Bounds on the spin states of a square-planar d⁷ complex

The cluster has seven orbitals and 11 electrons, with model parameters in eV:
- ion A: orbitals xz, yz, xy, z² and x²−y² at ε = −41.8, with x²−y² raised by 1.5; U = 8, J = 0.8
- ligand L: orbitals z² and x²−y² at ε = 0; no interaction
Each atom has Σ εᵢnᵢ + U Σ nᵢ↑nᵢ↓, plus Kanamori's (U − 5J/2)nᵢnⱼ − 2J Sᵢ·Sⱼ + J(c†ᵢ↑c†ᵢ↓cⱼ↓cⱼ↑ + h.c.) for each pair of its orbitals. The hopping −t Σσ (c†ᵢσ cⱼσ + h.c.) has t = 1.2 for A(z²)–L(z²); t = 2.04 for A(x²−y²)–L(x²−y²). Ligand orbitals are named after the d orbitals whose symmetry they share.

E(S) is this finite model's lowest energy with total spin S, measured from −162.3 eV, the rounded minimum without hopping. Which spin is lowest, and how much of the Hilbert space does a proof need?

Bounds are rounded outwards (lower ones down, upper ones up, after a tiny safety margin that can shift even round values). Unless stated otherwise, differences and percentages come from the printed numbers.

Write n(s) for an atom with n electrons and spin s. The atomic multiplets used below are
- A: 7(3/2) at −162.3; 7(1/2) at −160.985, −158.4 and −155.615; 8(1) at −159.3 and −157.8; 8(0) at −158.838, −157.7, −156.2 and −152.562; 9(1/2) at −150.7 and −149.2; 10(0) at −135
- L: 0 for any filling

Sort the states of spin S into classes by the multiplet on each atom. If a state's parts have lengths xₖ, then ⟨H⟩ ≥ Σ fₖxₖ² − 2Σ τₖₗxₖxₗ, where fₖ is class k's atomic energy and τₖₗ, for l < k, is the norm of the hopping between two classes. So this comparison matrix's lowest eigenvalue bounds E(S) from below. H also conserves the parity of the electron count in each of {A(z²), L(z²)}, {A(x²−y²), L(x²−y²)}, A(xz), A(yz) and A(xy), so each parity sector can have its own matrix, and E(S) is at least the least of their bounds. Numerically a lowest state lies in (odd, even, even, even, even) for S = 1/2 and (odd, odd, even, even, odd) for S = 3/2. There the matrix has 12 classes for S = 1/2 and four classes for S = 3/2.

class | A L | f | τ to earlier rows, S = 1/2 | τ to earlier rows, S = 3/2 | x² at the bound, S = 1/2 | true weight
1 | 7(3/2) 4(0) | 0 | no such state | – | – | –
2 | 7(1/2) 4(0) | 1.315 | – | no such state | 0.551 | 0.565
3 | 8(1) 3(1/2) | 3 | 2.41 to 2 | 1.20 to 1 | 0.284 | 0.287
4 | 8(0) 3(1/2) | 3.462 | 1.19 to 2 | no such state | 0.070 | 0.067
5 | 7(1/2) 4(0) | 3.9 | – | no such state | 0.00009 | <10⁻⁵
6 | 8(1) 3(1/2) | 4.5 | no such state | 2.04 to 1 | – | –
7 | 8(0) 3(1/2) | 4.6 | 1.39 to 2 | no such state | 0.056 | 0.050
8 | 8(0) 3(1/2) | 6.1 | 0.161 to 2, 1.20 to 5 | no such state | 0.002 | 0.0001
9 | 7(1/2) 4(0) | 6.685 | 0.669 to 3, 0.0453 to 4, 0.386 to 7, 0.578 to 8 | no such state | 0.004 | 0.003
10 | 8(0) 3(1/2) | 9.738 | 0.0372 to 2, 1.05 to 9 | no such state | 0.0006 | 0.0003
11 | 9(1/2) 2(0) | 11.6 | 1.04 to 3, 1.39 to 4, 0.600 to 7, 0.381 to 10 | no such state | 0.007 | 0.004
12 | 9(1/2) 2(1) | 11.6 | 0.600 to 3, 2.41 to 4, 1.04 to 7, 0.660 to 10 | no such state | 0.010 | 0.009
13 | 9(1/2) 2(0) | 13.1 | 2.50 to 3, 0.159 to 4, 1.44 to 7, 1.04 to 8, 0.579 to 10 | no such state | 0.015 | 0.014
14 | 9(1/2) 2(1) | 13.1 | no such state | 2.04 to 3, 1.20 to 6 | – | –
15 | 10(0) 1(1/2) | 27.3 | 1.44 to 11, 2.50 to 12, 1.20 to 13 | no such state | 0.0003 | 0.0003

With their entries unrounded, the matrices' lowest eigenvalues are at least −1.291 and −1.162. Next, keep all states below a cut in f. Alone they give an upper bound. Keeping their coupling to the rest, whose own block is replaced by floors from its comparison matrix, gives a lower bound. For S = 1/2 the cuts keep 0, 19, 66, 90 and 110 of 112 states. The last row is a verified diagonalization, and the others took 0.1 s in all.

method | E(1/2) | E(3/2)
classes by charge alone | ≥ −1.481 | ≥ −1.409
classes by multiplet | ≥ −2.134 | ≥ −1.235
classes by multiplet and parity | ≥ −1.291 | ≥ −1.162
cut at 1 eV | ≥ −1.291 | [−1.162, 0.001]
cut at 3 eV | [−1.291, 1.315] | [−1.162, 0.001]
cut at 6 eV | [−1.291, −0.864] | [−1.162, −1.095]
cut at 10 eV | [−1.259, −0.890] | [−1.162, −1.095]
cut at 16 eV | [−1.227, −1.219] | [−1.162, −1.161]
all states | [−1.2269, −1.2268] | [−1.1613, −1.1612]

For S = 1/2 the multiplet bound in the sector shown misses the last row's upper end by 0.0642 eV, or 5.2% of |E(1/2)|, which measures the gain from hopping. Making the true state's couplings between classes all negative accounts for 68% of the unrounded slack; that part is interference around loops of classes. Finer classes needn't help: for S = 1/2, splitting the charge classes by multiplet lowers the bound. The ground state is a doublet, and the quartet is 65.5 to 65.7 meV higher. Given its upper bound, the rows down to classes by multiplet and parity already exclude the other spin shown.

With every hopping scaled, the bound by multiplet and parity and a numerical eigenvector give these brackets.

factor | E(1/2) | E(3/2) | width/|E(1/2)|
0.25 | [1.04881, 1.04979] | [−0.08640, −0.08639] | –
0.5 | [0.4243, 0.4339] | [−0.33084, −0.33083] | –
1.5 | [−3.330, −3.166] | [−2.26399, −2.26398] | 5.2%
2 | [−5.562, −5.268] | [−3.51655, −3.51654] | 5.6%